A quantum dot of 21 unit cubes in four layers

Layer 1:
· · · · · ·
· · A · · ·
· · B C · ·
· · D · · ·

Layer 2:
· · · E · ·
· · · F · ·
· G H I · ·
J K · · · ·

Layer 3:
· · · · · ·
· · · L · M
· · N O P Q
· · R S · ·

Layer 4:
· · · · · ·
· · · · · ·
· · · T · ·
· · · U · ·

Layers are stacked along z, with x to the right and y up the page. Bound the lowest eigenvalue λ of the continuum −∇² in the union of A to U, with ψ = 0 on its surface. How is the kinetic energy shared between the directions?

Bounds, including the ranges in percent, are rounded outwards (lower ones down, upper ones up). Gaps and those ranges come from the printed bounds.

Enlarging the dot lowers λ, so the enclosing 6×4×4 box gives λ ≥ π²(1/36 + 1/16 + 1/16) ≥ 1.507. The ball of the same volume 21, with a radius just under 1.7115, lies lower too (Faber–Krahn), so λ ≥ π²/1.7115² ≥ 3.369. Along a wall-to-wall chord of length ℓ, the kinetic energy is at least π²/ℓ² per unit probability. Summed over the axis-parallel chords through a point, 1/ℓ² is 1/16 + 1/16 + 1/9 = 17/72 in O; 1/16 + 1/9 + 1/9 = 41/144 in I; 1/16 + 1/9 + 1/4 = 61/144 in N; 1/9 + 1/9 + 1/4 = 17/36 in B; 1/9 + 1/4 + 1/4 = 11/18 in S; 1/9 + 1/9 + 1 = 11/9 in H; and no less in A, C, D, E, F, G, J, K, L, M, P, Q, R, T and U. So λ ≥ 17π²/72 ≥ 2.330.

A plane section, which costs at least its own lowest level (certified separately), can replace two of the chords. Each cube then pays for its section and for the chord normal to it.

normal | sections and their lower bounds | a cheapest cube | λ ≥
x | CEFILOSTU 3.54; ABDHNR 7.94; GK, MQ 12.33; J, P 19.73 | O: 3.54 + π²/16 | 4.15
y | BCGHINOPQT 3.10; RSU 9.58; FL, JK 12.33; A, D, E, M 19.73 | B: 3.10 + π²/9 | 4.19
z | LMNOPQRS 4.30; ABCD 8.10; EFGHIJK 8.42; TU 12.33 | O: 4.30 + π²/16 | 4.91

The inscribed 2×1×3 box BCHINO gives λ ≤ 49π²/36 ≤ 13.44. A better trial state mixes the normalized ground states of four boxes, each extended by zero: u₁ on BCHINO (2×1×3, level 13.44), u₂ on FILO (1×2×2, level 14.81), u₃ on NORS (2×2×1, level 14.81) and u₄ on OSTU (1×2×2, level 14.81). Where they overlap, (∫uᵢuⱼ, ∫∇uᵢ·∇uⱼ) is (0.291, 1.77) for u₁u₂; (0.214, 1.30) for u₁u₃; (0.0671, 0.0973) for u₁u₄; (0.114, 0.283) for u₂u₃; (0.101, 0.500) for u₂u₄; (0.360, 2.67) for u₃u₄. These are rounded to the safe side, and ψ = 10u₁ + 7u₂ + 7u₃ + 6u₄ has ∫ψ² ≥ 362.648 and ∫|∇ψ|² ≤ 4064.03, so λ ≤ 11.21.

Hersch's method gives each shared face its own number p, and adds p∫ψ² over that face to the energy on one side and −p∫ψ² on the other, which changes nothing in total. Each cube then separates into intervals with these Robin coefficients at their ends (∞ at walls), and λ is at least the lowest cube's level. The table gives each interval's two coefficients and its ground state, with rounded constants and coordinates measured within the cube, and adds up the exact levels, each rounded down.

cube | x ends: ground state | y | z | level ≥
A | (∞, ∞): sin(πx) | (−3.4, ∞): sinh(3.39(1−y)) | (∞, ∞): sin(πz) | 9.86 − 11.51 + 9.86 = 8.21
B | (∞, 0.5): sin(1.84x) | (3.4, 3.4): sin(2.05y + 0.54) | (∞, −0.8): sin(0.759z) | 3.37 + 4.22 + 0.57 = 8.16
C | (−0.5, ∞): sin(1.17(1−x)) | (∞, ∞): sin(πy) | (∞, −1.8): sinh(1.68z) | 1.35 + 9.86 − 2.82 = 8.39
D | (∞, ∞): sin(πx) | (∞, −3.4): sinh(3.39y) | (∞, ∞): sin(πz) | 9.86 − 11.51 + 9.86 = 8.21
E | (∞, ∞): sin(πx) | (−3.4, ∞): sinh(3.39(1−y)) | (∞, ∞): sin(πz) | 9.86 − 11.51 + 9.86 = 8.21
F | (∞, ∞): sin(πx) | (−1.9, 3.4): sinh(1.87(1−y) + 0.62) | (∞, −0.3): sin(1.35z) | 9.86 − 3.52 + 1.82 = 8.16
G | (∞, −2.8): sinh(2.78x) | (2.8, ∞): sin(2.43(1−y)) | (∞, ∞): sin(πz) | −7.72 + 5.89 + 9.86 = 8.03
H | (2.8, −1): sinh(0.797x + 0.29) | (∞, ∞): sin(πy) | (0.8, −1): cosh(1.03z + 1.0) | −0.64 + 9.86 − 1.07 = 8.15
I | (1, ∞): sin(2.03(1−x)) | (∞, 1.9): sin(2.27y) | (1.8, −1.1): sinh(1.02z + 0.65) | 4.11 + 5.14 − 1.06 = 8.19
J | (∞, −3.4): sinh(3.39x) | (∞, ∞): sin(πy) | (∞, ∞): sin(πz) | −11.51 + 9.86 + 9.86 = 8.21
K | (3.4, ∞): sin(2.51(1−x)) | (∞, −2.8): sinh(2.78y) | (∞, ∞): sin(πz) | 6.28 − 7.72 + 9.86 = 8.42
L | (∞, ∞): sin(πx) | (−2.2, ∞): sinh(2.14(1−y)) | (0.3, ∞): sin(1.74(1−z)) | 9.86 − 4.58 + 3.03 = 8.31
M | (∞, ∞): sin(πx) | (−3.4, ∞): sinh(3.39(1−y)) | (∞, ∞): sin(πz) | 9.86 − 11.51 + 9.86 = 8.21
N | (∞, −1.2): sinh(0.790x) | (1.4, ∞): sin(2.15(1−y)) | (1, ∞): sin(2.03(1−z)) | −0.63 + 4.61 + 4.11 = 8.09
O | (1.2, 3.4): sin(1.71(1−x) + 0.47) | (1.3, 2.2): cos(1.62y − 0.68) | (1.1, 2.3): cos(1.58z − 0.61) | 2.93 + 2.60 + 2.49 = 8.02
P | (−3.4, 2.8): cosh(3.40(1−x) + 1.2) | (∞, ∞): sin(πy) | (∞, ∞): sin(πz) | −11.57 + 9.86 + 9.86 = 8.15
Q | (−2.8, ∞): sinh(2.78(1−x)) | (∞, 3.4): sin(2.51y) | (∞, ∞): sin(πz) | −7.72 + 6.28 + 9.86 = 8.42
R | (∞, −1.1): sinh(0.553x) | (∞, −1.4): sinh(1.14y) | (∞, ∞): sin(πz) | −0.31 − 1.31 + 9.86 = 8.24
S | (1.1, ∞): sin(2.06(1−x)) | (∞, −1.3): sinh(0.978y) | (∞, 1.8): sin(2.25z) | 4.24 − 0.96 + 5.04 = 8.32
T | (∞, ∞): sin(πx) | (0.6, ∞): sin(1.88(1−y)) | (−2.3, ∞): sinh(2.25(1−z)) | 9.86 + 3.53 − 5.06 = 8.33
U | (∞, ∞): sin(πx) | (∞, −0.6): sin(1.05y) | (−1.8, ∞): sinh(1.68(1−z)) | 9.86 + 1.10 − 2.82 = 8.14

Hence λ ≥ 8.02, set by O, which beats the planes' 4.91. Subdividing tightens this. Each row below uses the optimal p on its grid for the lower bound, and Rayleigh–Ritz with piecewise triquadratic functions for the upper one. Graded parts grow as 1:3:5 from both ends.

parts per side | numbers p | functions | lower | upper | gap/upper | time
1 | 25 | 51 | 8.14 | 9.72 | 16% | 20 ms
2 equal | 352 | 807 | 8.49 | 9.52 | 11% | 70 ms
4 equal | 3424 | 8463 | 8.89 | 9.41 | 5.5% | 1.0 s
4 graded | 3424 | 8463 | 9.02 | 9.38 | 3.8% | 1.0 s
6 graded | 12240 | 31031 | 9.17 | 9.36 | 2.0% | 8.2 s

Let T be the ground state's kinetic energy along one axis. Multiplying that term by t is the same as dividing lengths along the axis by √t, and the new level is at most 9.36 + (t − 1)T.

axis | t | lower | upper | hence
x | 0.64 | 7.63 | 7.92 | T ≤ 4.81
x | 1.44 | 10.30 | 10.69 | T ≥ 2.13
y | 0.64 | 7.60 | 7.87 | T ≤ 4.89
y | 1.44 | 10.23 | 10.62 | T ≥ 1.97
z | 0.64 | 7.94 | 8.23 | T ≤ 3.95
z | 1.44 | 9.95 | 10.33 | T ≥ 1.34

With 9.17 ≤ λ ≤ 9.36, T is 22% to 53% of λ along x (the best trial state has 36.5%), 21% to 54% of λ along y (the best trial state has 35.9%) and 14% to 44% of λ along z (the best trial state has 27.6%).